Can one electron bind five equal nuclei as an irregular cluster? Bounding the critical charge with a few certificates

An electron moves around these fixed nuclei, whose positions in bohr are R times these (x, y, z):
  1: charge 1 at (−0.8, 0.5, −0.3)
  2: charge 1 at (0, 0.1, 0.3)
  3: charge 1 at (0.7, 0.4, 0.2)
  4: charge 1 at (0.7, −0.4, −0.3)
  5: charge 1 at (−0.6, −0.6, 0.1)
E(R) is the ground-state energy. In atomic units, without the constant repulsion between the nuclei, H = −∇²/2 + V, where V is the sum over the nuclei of −(charge)/(distance from the nucleus). Write Δ for ∇².

The nuclei repel with an energy C/R, where C, the sum of their inverse distances at R = 1, is just over 8.684. If every nucleus has charge Z ≤ 2 instead, and all distances are divided by Z, the total energy is Z²(E(R) + ZC/R). An atom and bare nuclei far apart have −Z²/2. So the shape is bound only if
  ZC < −R(E(R) + 1/2).
Variational calculations with many Gaussians find the right side largest near R = 3.1, where E ≈ −1.9305 makes it 4.435 (computed). So the condition can be met up to about Z = 0.511. The task is to prove, without a basis set, that the right side is at most K = 4.6 for every R up to 10.

A few values of R are enough. With lengths in units of R, R²H is the kinetic energy plus R times a fixed potential, so R²E(R) is a minimum of linear functions of R. It is therefore concave, and lies above its chords. It is 0 at R = 0. The claim is that it lies above the parabola −R²/2 − KR. If a proved bound E ≥ e puts it above by a margin
  m = R²(1/2 + e) + KR,
call √(2m) that point's radius. The chord between two points R₁ < R₂ stays above the parabola if R₂ − R₁ is at most the sum of their radii, since the tangent from each point touches the parabola one radius away. So it is enough to cover the range from 0 to 10 with intervals of these radii, the last of them centred at 10 or beyond.

The local energy of φ = exp(−S) is
  W = Hφ/φ = V + ΔS/2 − |∇S|²/2.
For any state ψ, integration by parts gives ⟨ψ|H − W|ψ⟩ = ∫|∇ψ − ψ∇φ/φ|²/2 ≥ 0, so E ≥ inf W (Barta's inequality). Here S must be finite inside the region. It may have cusps, but no kink across a surface, which would add a delta function to W. “Proved” means that W ≥ the bound was verified for all configurations by interval arithmetic on boxes, with 1/r as a coordinate far away, and with each pole bounded through its coefficient. Proved bounds on E, and their radii, are rounded down.

Terms that are alike share a coefficient, and are written as sums:
  Σ is over all the nuclei
  Σ_A is over nucleus 1
  Σ_B is over nucleus 2
  Σ_C is over nucleus 3
  Σ_D is over nucleus 4
  Σ_F is over nucleus 5
  Σ_K is over the pair (2, 3), 0.77R apart
  Σ_L is over the pair (2, 5), 0.94R apart
  Σ_N is over the pair (2, 4), 1.0R apart
  Σ_O is over the pair (1, 2), 1.1R apart
  Σ_P is over the pair (1, 5), 1.2R apart
  Σ_U is over the triple (1, 2, 5)
Inside a sum, a, b and d are the electron's distances from the first, second and third nucleus. So |∇a| = 1 and Δa = 2/a, and c = ∇a·∇b is the cosine of the angle between the directions to the two nuclei. Also r² = x² + y² + z².

Each new term in S comes from a scan of simple ones, with constants sized from the charges and the variational calculation at that R. Every candidate in turn is added, with all the coefficients roughly optimized, and one is picked by how much of the gap to the computed E it closes, with a penalty for its length. The other candidates shown are sampled afterwards, favouring those that gain, but leaving out any that beat it or nearly tie.

Round 1. Try R = 1. There E ≈ −4.33 (computed), which would allow a radius of 1.2. With only the terms Σ_A(a), Σ_B(a), Σ_C(a), Σ_D(a) and Σ_F(a), S loses too much of the margin. Try about 100 candidates for another term, including these:
  term | best bound | radius
  ln(Σ(exp(−1.2a))) | −4.49 | 1.1
  ln(Σ(1/(3 + a)⁴)) | −4.61 | 0.99
  ln(Σ(1/(2 + a))) | −4.85 | 0.71
  ln(Σ_A(exp(−0.5a)) + Σ_B(exp(−0.5a)) + Σ_C(exp(−0.5a)) + 1.5 Σ_D(exp(−0.5a)) + Σ_F(exp(−0.5a))) | −4.59 | 1.0
Keep ln(Σ(exp(−1.2a))).
With S = 0.05 Σ_A(a) + 0.3 Σ_B(a) + 0.14 Σ_C(a) + 0.09 Σ_D(a) + 0.08 Σ_F(a) − 1.5 ln(Σ(exp(−1.2a))), E ≥ −4.51 is proved.
So m = 1²(1/2 − 4.51) + 4.6×1 ≈ 0.590, and the radius is at least 1.08, which reaches from 0 to 2.08. The intervals now reach R = 2.08.

Round 2. Step beyond the intervals by about the last radius, and try R = 3. There E ≈ −1.978 (computed), which would allow a radius of 1.0. The terms so far give at best −2.093 (computed), which loses too much of the margin. Try about 360 candidates for another term, including these:
  term | best bound | radius
  ln(Σ_A(exp(−a)) + 1.5 Σ_B(exp(−a)) + Σ_C(exp(−a)) + Σ_D(exp(−a)) + Σ_F(exp(−a))) | −2.043 | none
  Σ_F(a²/(3 + a)) | −2.091 | none
  Σ_O(ln(a + b)) | −2.091 | none
  ln(Σ_A(exp(−0.8a)) + Σ_B(exp(−0.8a)) + Σ_C(exp(−0.8a)) + Σ_D(exp(−0.8a)) + 0.5 Σ_F(exp(−0.8a))) | −2.082 | none
Keep ln(Σ_A(exp(−a)) + 1.5 Σ_B(exp(−a)) + Σ_C(exp(−a)) + Σ_D(exp(−a)) + Σ_F(exp(−a))). That is still too low, so try about 330 candidates for another term, including these:
  term | best bound | radius
  Σ_U(1/(a + b + d)) | −2.043 | none
  Σ_K(ln(a + b)) | −2.032 | 0.15
  Σ_N(a/(a + b)) | −2.037 | none
Keep Σ_K(ln(a + b)). That is still too low, so try about 360 candidates for another term, including these:
  term | best bound | radius
  Σ_N(ab/(3 + a + b)) | −2.030 | 0.24
  Σ_N((a − b)⁴) | −2.022 | 0.45
  Σ_L(b/(1 + a)) | −2.031 | 0.20
Keep Σ_N((a − b)⁴). That still loses over half of the margin, but a new term, picked from about 340 candidates, gains too little to keep.
With S = 0.054 Σ_A(a) + 0.059 Σ_B(a) + 0.25 Σ_C(a) + 0.052 Σ_D(a) + 0.14 Σ_F(a) + 0.72 ln(Σ(exp(−1.2a))) − 2 ln(Σ_A(exp(−a)) + 1.5 Σ_B(exp(−a)) + Σ_C(exp(−a)) + Σ_D(exp(−a)) + Σ_F(exp(−a))) − 0.12 Σ_K(ln(a + b)) − 0.0003 Σ_N((a − b)⁴), E ≥ −2.025 is proved.
So m = 3²(1/2 − 2.025) + 4.6×3 ≈ 0.0750, and the radius is at least 0.38, which reaches from 2.62 to 3.38. That leaves a hole between 2.08 and 2.62.

Round 3. Try R = 2.4, inside the hole. There E ≈ −2.334 (computed), which would allow a radius of 0.98. The terms so far give at best −2.385 (computed), which loses too much of the margin. Try about 330 candidates for another term, including these:
  term | best bound | radius
  ln(5 + r²) | −2.374 | 0.70
  ln(Σ(1/(2 + a))) | −2.378 | 0.67
  Σ_O(1/(5 + ab)) | −2.385 | 0.60
Keep ln(5 + r²).
With S = 0.03 Σ_A(a) + 0.022 Σ_B(a) + 0.24 Σ_C(a) + 0.035 Σ_D(a) + 0.12 Σ_F(a) + 0.59 ln(Σ(exp(−1.2a))) − 2 ln(Σ_A(exp(−a)) + 1.5 Σ_B(exp(−a)) + Σ_C(exp(−a)) + Σ_D(exp(−a)) + Σ_F(exp(−a))) − 0.1 Σ_K(ln(a + b)) − 0.0006 Σ_N((a − b)⁴) + 0.15 ln(5 + r²), E ≥ −2.378 is proved.
So m = 2.4²(1/2 − 2.378) + 4.6×2.4 ≈ 0.223, and the radius is at least 0.66, which reaches from 1.74 to 3.06. The intervals now reach R = 3.38.

Round 4. Step beyond the intervals by about the last radius, and try R = 4. There E ≈ −1.603 (computed), which would allow a radius of 1.2. The terms so far give at best −1.646 (computed), which loses too much of the margin. Try about 360 candidates for another term, including these:
  term | best bound | radius
  ln(Σ_A(exp(−a)) + Σ_B(exp(−a)) + Σ_C(exp(−a)) + Σ_D(exp(−a)) + 0.7 Σ_F(exp(−a))) | −1.641 | 0.54
  ln(Σ_A(exp(−0.5a)) + 2 Σ_B(exp(−0.5a)) + Σ_C(exp(−0.5a)) + Σ_D(exp(−0.5a)) + Σ_F(exp(−0.5a))) | −1.639 | 0.59
  Σ_P(ln(5 + (a − b)²)) | −1.646 | 0.36
  Σ_O(1/(5 + ab)) | −1.645 | 0.40
Keep ln(Σ_A(exp(−0.5a)) + 2 Σ_B(exp(−0.5a)) + Σ_C(exp(−0.5a)) + Σ_D(exp(−0.5a)) + Σ_F(exp(−0.5a))). That still loses over half of the margin, but S has reached its limit of 11 terms.
With S = 0.008 Σ_A(a) + 0.02 Σ_B(a) + 0.18 Σ_C(a) + 0.008 Σ_D(a) + 0.08 Σ_F(a) + 0.43 ln(Σ(exp(−1.2a))) − 1.2 ln(Σ_A(exp(−a)) + 1.5 Σ_B(exp(−a)) + Σ_C(exp(−a)) + Σ_D(exp(−a)) + Σ_F(exp(−a))) − 0.2 Σ_K(ln(a + b)) − 0.0001 Σ_N((a − b)⁴) + 0.07 ln(5 + r²) − ln(Σ_A(exp(−0.5a)) + 2 Σ_B(exp(−0.5a)) + Σ_C(exp(−0.5a)) + Σ_D(exp(−0.5a)) + Σ_F(exp(−0.5a))), E ≥ −1.641 is proved.
So m = 4²(1/2 − 1.641) + 4.6×4 ≈ 0.144, and the radius is at least 0.53, which reaches from 3.47 to 4.53. That leaves a hole between 3.38 and 3.47.

Round 5. Try R = 3.43, inside the hole. There E ≈ −1.792 (computed), which would allow a radius of 1.1. The terms so far lose over half of the margin, but S has reached its limit of 11 terms.
With S = 0.008 Σ_A(a) + 0.01 Σ_B(a) + 0.2 Σ_C(a) + 0.01 Σ_D(a) + 0.09 Σ_F(a) + 0.48 ln(Σ(exp(−1.2a))) − 1.4 ln(Σ_A(exp(−a)) + 1.5 Σ_B(exp(−a)) + Σ_C(exp(−a)) + Σ_D(exp(−a)) + Σ_F(exp(−a))) − 0.16 Σ_K(ln(a + b)) − 0.0002 Σ_N((a − b)⁴) + 0.1 ln(5 + r²) − 0.8 ln(Σ_A(exp(−0.5a)) + 2 Σ_B(exp(−0.5a)) + Σ_C(exp(−0.5a)) + Σ_D(exp(−0.5a)) + Σ_F(exp(−0.5a))), E ≥ −1.833 is proved.
So m = 3.43²(1/2 − 1.833) + 4.6×3.43 ≈ 0.0954, and the radius is at least 0.43, which reaches from 3 to 3.86. The intervals now reach R = 4.53.

Round 6. Step beyond the intervals by about the last radius, and try R = 4.9. There E ≈ −1.390 (computed), which would allow a radius of 1.5. The terms so far lose over half of the margin, but S has reached its limit of 11 terms.
With S = 0.007 Σ_A(a) + 0.031 Σ_B(a) + 0.15 Σ_C(a) + 0.003 Σ_D(a) + 0.06 Σ_F(a) + 0.38 ln(Σ(exp(−1.2a))) − ln(Σ_A(exp(−a)) + 1.5 Σ_B(exp(−a)) + Σ_C(exp(−a)) + Σ_D(exp(−a)) + Σ_F(exp(−a))) − 0.27 Σ_K(ln(a + b)) − 0.00004 Σ_N((a − b)⁴) + 0.06 ln(5 + r²) − 1.2 ln(Σ_A(exp(−0.5a)) + 2 Σ_B(exp(−0.5a)) + Σ_C(exp(−0.5a)) + Σ_D(exp(−0.5a)) + Σ_F(exp(−0.5a))), E ≥ −1.425 is proved.
So m = 4.9²(1/2 − 1.425) + 4.6×4.9 ≈ 0.331, and the radius is at least 0.81, which reaches from 4.09 to 5.71. The intervals now reach R = 5.71.

Round 7. Step beyond the intervals by about the last radius, and try R = 6.4. There E ≈ −1.171 (computed), which would allow a radius of 2.0.
With S = 0.009 Σ_A(a) + 0.008 Σ_B(a) + 0.073 Σ_C(a) + 0.01 Σ_D(a) + 0.02 Σ_F(a) + 0.34 ln(Σ(exp(−1.2a))) − 0.9 ln(Σ_A(exp(−a)) + 1.5 Σ_B(exp(−a)) + Σ_C(exp(−a)) + Σ_D(exp(−a)) + Σ_F(exp(−a))) − 0.2 Σ_K(ln(a + b)) − 0.000006 Σ_N((a − b)⁴) + 0.03 ln(5 + r²) − 1.2 ln(Σ_A(exp(−0.5a)) + 2 Σ_B(exp(−0.5a)) + Σ_C(exp(−0.5a)) + Σ_D(exp(−0.5a)) + Σ_F(exp(−0.5a))), E ≥ −1.196 is proved.
So m = 6.4²(1/2 − 1.196) + 4.6×6.4 ≈ 0.932, and the radius is at least 1.36, which reaches from 5.04 to 7.76. The intervals now reach R = 7.76.

Round 8. Step beyond the intervals by about the last radius, and try R = 9. There E ≈ −0.973 (computed), which would allow a radius of 2.5.
With S = 0.01 Σ_A(a) − 0.004 Σ_B(a) + 0.025 Σ_C(a) + 0.02 Σ_D(a) + 0.009 Σ_F(a) + 0.06 ln(Σ(exp(−1.2a))) − 0.6 ln(Σ_A(exp(−a)) + 1.5 Σ_B(exp(−a)) + Σ_C(exp(−a)) + Σ_D(exp(−a)) + Σ_F(exp(−a))) − 0.08 Σ_K(ln(a + b)) − 0.000003 Σ_N((a − b)⁴) + 0.01 ln(5 + r²) − ln(Σ_A(exp(−0.5a)) + 2 Σ_B(exp(−0.5a)) + Σ_C(exp(−0.5a)) + Σ_D(exp(−0.5a)) + Σ_F(exp(−0.5a))), E ≥ −0.985 is proved.
So m = 9²(1/2 − 0.985) + 4.6×9 ≈ 2.12, and the radius is at least 2.05, which reaches from 6.95 to 11.05. The intervals now reach R = 11.05.

Round 9. The end of the range needs a certificate of its own, so try R = 10. There E ≈ −0.925 (computed), which would allow a radius of 2.6.
With S = 0.008 Σ_A(a) + 0.002 Σ_B(a) + 0.024 Σ_C(a) + 0.014 Σ_D(a) + 0.01 Σ_F(a) − 0.09 ln(Σ(exp(−1.2a))) − 0.4 ln(Σ_A(exp(−a)) + 1.5 Σ_B(exp(−a)) + Σ_C(exp(−a)) + Σ_D(exp(−a)) + Σ_F(exp(−a))) − 0.05 Σ_K(ln(a + b)) − 0.000002 Σ_N((a − b)⁴) + 0.008 ln(5 + r²) − ln(Σ_A(exp(−0.5a)) + 2 Σ_B(exp(−0.5a)) + Σ_C(exp(−0.5a)) + Σ_D(exp(−0.5a)) + Σ_F(exp(−0.5a))), E ≥ −0.936 is proved.
So m = 10²(1/2 − 0.936) + 4.6×10 ≈ 2.40, and the radius is at least 2.19, which reaches from 7.81 to 12.19. The intervals now reach R = 12.19.

These 9 certificates prove E(R) ≥ −1/2 − 4.6/R for all R ≤ 10. So at none of those sizes can one electron bind this shape if 0.530 ≤ Z ≤ 2, where the lower end is just over K/C. In particular, H₅⁴⁺ is not bound in this shape at any of these sizes.